Weighted cluster bounds for the t–J–V model on the sodalite net at n = 1/4

Spin-½ electrons move on an infinite three-dimensional lattice with sites A, B, C, D, E and F in each cell, and the operators c are projected so that no site is doubly occupied. Each cell's bonds, with the far end's cell offset in brackets, are A–B, A–C, B–D, C–E, D–F, E–F, A–E(1,0,0), B–F(1,0,0), C–B(0,1,0), E–D(0,1,0), D–A(0,0,1), F–C(0,0,1). Each site has four bonds.

  H = Σ_bonds [−t T_ij + V n_i n_j + J(S_i·S_j − (1/4) n_i n_j)],

with T_ij = Σ_σ (c†_iσ c_jσ + h.c.), n_i = n_i↑ + n_i↓ and S_i the spin at i. Here t = 1, V = 1 and J = 0.3. There are n = 1/4 electrons per site, or 3/2 per cell, and e is the ground-state energy per site. How well do clusters of 2 to 10 sites bound e from below?

Bounds are rounded outwards (lower ones down, upper ones up), and a tiny safety margin can shift even round values. Unless stated otherwise, gaps and percentages come from the printed numbers.

Single bonds. First write H as a sum of two-site operators h.
  12 per cell: h = −T_12 + 0.3 S_1·S_2 + 0.925 n_1 n_2. With N = 0 to 2 electrons the lowest levels are 0, −1 and 0.7.
A bond holds N = 1/2 on average, and the cheapest mixture has N = 0 and 1, with weights 1/2 and 1/2, so e ≥ 2 × [1/2 × (0) + 1/2 × (−1)] = −1.0000.

Upper bounds come from trial states. Uncorrelated sites, filled at random, have energy 37/320. A Fermi sea with one fixed spin direction on each site (a net spin of 0.12 per site) gives e ≤ −0.5833. Separate rods holding 3/4 of the bonds, in matrix-product states of bond dimension 50, give e ≤ −0.5244. A gap is the distance from a lower bound to −0.5833, relative to the energy 37/320 + 0.5833 ≈ 0.6989 gained over the uncorrelated sites.

Anderson's clusters. Averaging a ground state over the lattice's symmetries keeps its energy and gives equivalent terms equal means. All sites are equivalent. So if a cluster operator h has the same total coefficient, for each type of term, as one cell of H − μ Σ n_i, then 6e − 1.5μ = ⟨h⟩, which is at least the lowest level λ of h over all sectors of particle number and Sᶻ. Each bound has its own best μ, and a cluster's means refer to a mixture of the lowest states of h with the right density. The table gives the lower bound on e when each total is shared equally, and when the shares are optimized. Sites are named by position, so B100 is site B of cell (1,0,0).
row | sites | shape | bonds | largest sector | equal weights | optimized | gap | seconds
(a) | A000 B000 E100 | path | 2 | 6 | −1.0607 | −1.0001 | 60% | <0.1
(b) | A000 B000 E100 F100 | 4-ring | 4 | 12 | −1.0001 | −1.0001 | 60% | <0.1
(c) | A000 B000 C000 E100 | star | 3 | 12 | −1.1548 | −1.0001 | 60% | <0.1
(d) | A000 B000 C000 E100 F100 | 4-ring, one dangling site | 5 | 30 | −0.9360 | −0.9013 | 46% | <0.1
(e) | A000 C100 E100 F100 D110 | star | 4 | 30 | −1.0156 | −0.8930 | 44% | <0.1
(f) | A000 B000 C000 D000 E000 F000 | 6-ring | 6 | 90 | −0.8939 | −0.8939 | 44% | <0.1
(g) | A000 B000 C100 E100 F100 D110 | 4-ring, two dangling sites | 6 | 90 | −0.9279 | −0.8595 | 40% | 0.1
(h) | A000 B000 C100 E100 F100 B110 D110 | two 4-rings | 8 | 210 | −0.8843 | −0.8518 | 38% | 0.2
(i) | A000 B000 C000 C100 E100 F100 D110 | 4-ring, three dangling sites | 7 | 210 | −0.9290 | −0.8446 | 37% | 0.3
(j) | A000 B000 C000 D000 E000 F000 A001 C001 | 4-ring, 6-ring | 9 | 560 | −0.8935 | −0.8604 | 40% | 0.5
(k) | A000 B000 C100 D100 E100 F100 C101 D110 | 4-ring, four dangling sites | 8 | 560 | −0.9485 | −0.8281 | 35% | 0.9
(l) | A010 B010 E100 B110 D110 E110 F110 A111 C111 | two 4-rings, two dangling sites | 10 | 1680 | −0.8871 | −0.8118 | 33% | 2
(m) | A000 B000 C000 C100 D100 E100 F100 C101 D110 | 4-ring, five dangling sites | 9 | 1680 | −0.9115 | −0.8089 | 32% | 2
(n) | A010 B010 C100 E100 B110 D110 E110 F110 A111 C111 | three 4-rings | 12 | 4200 | −0.8526 | −0.7996 | 31% | 4
(o) | A001 F100 A101 C101 E101 F101 A111 B111 D111 F211 | 4-ring, six dangling sites | 10 | 4200 | −0.8972 | −0.7883 | 29% | 4
With equal weights (c), (e), (i), (j), (k), (l), (m) and (o) each lose to some smaller cluster. Optimized, (h) with 7 sites beats every equal-weight row. At equal size, optimized (e) beats (d), (i) beats (h), (k) beats (j), (m) beats (l) and (o) beats (n) despite having fewer bonds.

Number the sites as listed, from 1. Row (d) has bonds 12 13 14 25 45. Its optimized weights, at μ = −1.9, round to
  h = −4.81(T_12 + T_14)/2 − 3.82 T_13 − 3.37(T_25 + T_45)/2 − 0.39(S_1·S_2 + S_1·S_4)/2 + 2.55 S_1·S_3 + 1.44(S_2·S_5 + S_4·S_5)/2 + 6.88(n_1 n_2 + n_1 n_4)/2 − 0.22 n_1 n_3 + 4.44(n_2 n_5 + n_4 n_5)/2 + 5.28 n_1 + 2.83(n_2 + n_4)/2 + 2.07 n_3 + 1.22 n_5.
With 0, 1, 2, … electrons the lowest levels are about 0.00, −2.558, −2.556, 0.26, 6.95, 19.86. The proved minimum gives e ≥ [−2.5577 − 1.9 × 1.5]/6 ≥ −0.9013.

Row (e) has bonds 13 23 34 35. Its optimized weights, at μ = −1.67, round to
  h = −12(T_13 + T_23 + T_34 + T_35)/4 + 3.6(S_1·S_3 + S_2·S_3 + S_3·S_4 + S_3·S_5)/4 + 11.1(n_1 n_3 + n_2 n_3 + n_3 n_4 + n_3 n_5)/4 + 2.57(n_1 + n_2 + n_4 + n_5)/4 + 7.45 n_3.
The levels are about 0.00, −2.852, −2.854, −1.11, 0.40, 19.77. The proved minimum gives e ≥ [−2.8541 − 1.67 × 1.5]/6 ≥ −0.8932. A separate certificate, not shown, has less rounded coefficients, and its own minimum over all particle numbers gives −0.8930.

Row (g) has bonds 12 14 25 34 45 46. Its optimized weights, at μ = −2.08, round to
  h = −2.39(T_12 + T_25)/2 − 5.88(T_14 + T_45)/2 − 3.73(T_34 + T_46)/2 + 1.77(S_1·S_2 + S_2·S_5)/2 + 1.52(S_1·S_4 + S_4·S_5)/2 + 0.31(S_3·S_4 + S_4·S_6)/2 + 2.94(n_1 n_2 + n_2 n_5)/2 + 3.28(n_1 n_4 + n_4 n_5)/2 + 4.88(n_3 n_4 + n_4 n_6)/2 + 4.3(n_1 + n_5)/2 + 1.24 n_2 + 1.05(n_3 + n_6)/2 + 5.89 n_4.
The levels are about 0.00, −2.038, −2.036, −0.77, 1.42, 6.57, 21.92. The proved minimum gives e ≥ [−2.0376 − 2.08 × 1.5]/6 = −0.8596. A separate certificate with less rounded coefficients gives −0.8595.

Row (k) has bonds 12 15 26 35 46 56 58 67. In its certificate, at μ = −2, h is the sum over rows of the coefficient times the average of the operators.
operators | equal share | mean at equal shares (uncertified) | optimized coefficient, rounded
T_ij, total −12:
  T_12 | 1/8 | 0.48 | −0.03
  T_15, T_26 | 1/4 | 0.57 | −1.04
  T_35, T_46, T_58, T_67 | 1/2 | 0.47 | −2.53
  T_56 | 1/8 | 0.46 | −8.4
S_i·S_j, total 3.6:
  S_1·S_2 | 1/8 | −0.02 | 0.4
  S_1·S_5, S_2·S_6 | 1/4 | −0.03 | 2.11
  S_3·S_5, S_4·S_6, S_5·S_8, S_6·S_7 | 1/2 | −0.01 | 4
  S_5·S_6 | 1/8 | −0.10 | −2.91
n_i n_j, total 11.1:
  n_1 n_2 | 1/8 | 0.02 | 0.73
  n_1 n_5, n_2 n_6 | 1/4 | 0.04 | 8.89
  n_3 n_5, n_4 n_6, n_5 n_8, n_6 n_7 | 1/2 | 0.01 | 15.26
  n_5 n_6 | 1/8 | 0.13 | −13.78
n_i, total 12:
  n_1, n_2 | 1/4 | 0.29 | −1.01
  n_3, n_4, n_7, n_8 | 1/2 | 0.15 | −1.19
  n_5, n_6 | 1/4 | 0.42 | 14.2
The levels are about 0.00, −1.968, −1.969, −1.76, −1.82, −1.966, −1.960, 8.12, 20.20. The proved minimum gives e ≥ [−1.9686 − 2 × 1.5]/6 = −0.8281. Equal weights let ⟨n_5⟩ exceed ⟨n_3⟩ by 0.27, and the optimum brings both to about 0.25.

Reweighting (k) gains 0.1204, or 33% of its gap at equal weights. By the unrounded bounds of separate runs, reweighting only n_i gives 71% of that gain, only n_i n_j gives 54%, only S_i·S_j gives 49% and only T_ij gives 8%. Reweighting all but n_i gives 77%, all but n_i n_j gives 99%, all but S_i·S_j gives over 99% and all but T_ij gives 84%.

The gap 0.2448 of (k) splits among the terms of H by the difference of their uncertified means:
term | coefficient per site | mean in the bound | in the best trial state | part of the gap
T_ij | −2 | 0.4330 | 0.3274 | 0.2112
S_i·S_j | 0.6 | −0.0202 | 0.0089 | 0.0175
n_i n_j | 1.85 | 0.0270 | 0.0357 | 0.0161

Result: −0.7883 ≤ e ≤ −0.5833, a gap of 29%. The lower bound comes from row (o), by a separate certificate that is not shown.